Zero-point energy of ¹¹B²⁰⁹Bi from local energies

The ³Π state of ¹¹B²⁰⁹Bi, not rotating and with electron spin ignored, is modelled in cm⁻¹ on the whole line by

H = −3.627 d²/dx² + V, V = 24630y² + 100y³ + 500y⁴, y = 1 − e⁻ˣ < 1.

Here x = 1.5(r − 2.151) for a bond length r in Å, and the reduced mass 10.458 u gives the kinetic coefficient K = 3.627. V was fitted to B3LYP/def2-TZVPP energies from 1.90 to 2.58 Å (rms error 4 cm⁻¹ about its unrounded minimum) and made to keep a single well outside that range; the rounded numbers define H.

Enclose the lowest eigenvalue E₀, and test the spectroscopic formulas for ¹¹B²⁰⁹Bi against it. All claims are about this model, not about experiment.

Bounds, including any figure marked "at least", are rounded outwards (lower ones down, upper ones up). Slacks and percentages come from the printed numbers.

Expanding, V = 24630(x² − 0.9959x³ + 0.5975x⁴ + …). Perturbation theory then gives levels Y₀₀ + ωₑ(v + ½) − ωₑxₑ(v + ½)², with ωₑ = 2√(3.627·24630) = 597.772565, ωₑxₑ = 3.494579 and Dunham's constant Y₀₀ = 0.025757.

A Morse curve D(y − η)² has levels (2v + 1)√(KD)(1 − η) − K(v + ½)². With D = 24631 and η = −1.3×10⁻⁵, V minus that curve is about −4.163×10⁻⁶ − 0.6404y − y² + 100y³ + 500y⁴, which is at least −0.02 (lowest at y = 0.043). So

E₀ ≥ √(3.627·24631)·1.000013 − 3.627/4 − 0.02 ≥ 297.969.

For A = d/dx + W(y), H = K A†A + U with U = V − KW² + K(1 − y)dW/dy, so E₀ ≥ min U. A linear W repeats the Morse comparison. A term wy² in W would cancel the 100y³ at w ≈ 0.167, and keeps U bounded below for |w| < √(500/3.627) = 11.7. Take

W = −0.49797 + 82.415y + 0.167y²,
U ≈ 298.0198 − 0.002194y − 6.034y² + 0.161y³ + 499.9y⁴.

U has minima 298.0017 at y = −0.078 and 298.0015 at y = 0.078, so E₀ ≥ 298.001. That removes 46% of the Morse bound's slack. It is still 0.037 under the best upper bound below, 298.0381533. In an uncertified grid solution the discarded K⟨A†A⟩ accounts for 1.3×10⁻⁵ cm⁻¹, and the rest is the mean of U above the bound.

From above, take φ = exp(−81.9x − 82.4e⁻ˣ). Integrating by parts, 164.8⟨yⁿ⁺¹⟩ = (1 − n)⟨yⁿ⟩ + n⟨yⁿ⁻¹⟩, so ⟨y⟩ = 0.006068, ⟨y²⟩ = 0.006067961165, ⟨y³⟩ = 3.6820×10⁻⁵ and ⟨y⁴⟩ = 0.000110014. The kinetic energy is 3.627·81.9/2, and

E₀ ≤ ⟨H⟩ ≈ 148.5256500 + 149.4538835 + 0.0036820 + 0.0550068, at most 298.038223.

The local energy Hφ/φ ≈ 297.958 + 3.54y² + 100y³ + 500y⁴ has variance σ² = 0.062506. Also V ≥ 24600y², which puts E₁ above 887.9. Temple's inequality, E₀ ≥ ⟨H⟩ − σ²/(E₁ − ⟨H⟩), then lowers ⟨H⟩ by 0.062506/(887.9 − 298.038223) ≈ 0.0001060, to E₀ ≥ 298.038116.

Now multiply φ by a polynomial F(y). Any positive ψ gives Barta's bound E₀ ≥ min Hψ/ψ, which is the factorization with W = −ψ′/ψ; a linear program chooses F for it. Temple's bound uses the F of lowest energy (Ritz's). Each slack is the distance below 298.0381533, relative to the anharmonic shift |E₀ − ωₑ/2| = 0.848.

degree ≤ | Barta | slack | Temple | slack | Ritz (upper) | time
0 | 297.939 | 12% | 298.038116 | 0.0044% | 298.038223 | 100 ms
2 | 297.956 | 9.7% | 298.038129 | 0.0029% | 298.038166 | 400 ms
4 | 297.993 | 5.3% | 298.0381528 | 5.9×10⁻⁵% | 298.0381534 | 400 ms
6 | 298.03738 | 0.091% | 298.0381532 | 1.2×10⁻⁵% | 298.0381533 | 700 ms
8 | 298.038140 | 0.0016% | 298.0381532 | 1.2×10⁻⁵% | 298.0381533 | 1.3 s

Barta's certificate for degree ≤ 6 is F = 1 − 0.001905y − 0.010939y² − 0.05976y³ − 0.255y⁴ − 0.1935y⁵. Its local energy dips to 298.037405 at y = −0.150, 298.037387 at y = −0.009 and 298.037397 at y = 0.122, while φ has an rms width of 0.078 in y. Sturm's theorem shows that neither F nor (H − 298.03738)(Fφ)/φ has a root with y ≤ 1.

Barta's bound passes Temple's for φ alone at degree 8. For ¹¹B²⁰⁹Bi the best enclosure is 298.0381532 ≤ E₀ ≤ 298.0381533 cm⁻¹. Hence ωₑ/2 = 298.886 is too high by at least 0.84, ωₑ/2 − ωₑxₑ/4 = 298.0126 is too low by at least 0.025 and ωₑ/2 − ωₑxₑ/4 + Y₀₀ = 298.038395 is too high by at least 0.00024.

Gaps and ratios use the printed bounds unless stated. Intermediate decimals and uncertified values are each rounded from full precision. The final lower bound is the table's at degree 6, and the worked certificates are lower rungs.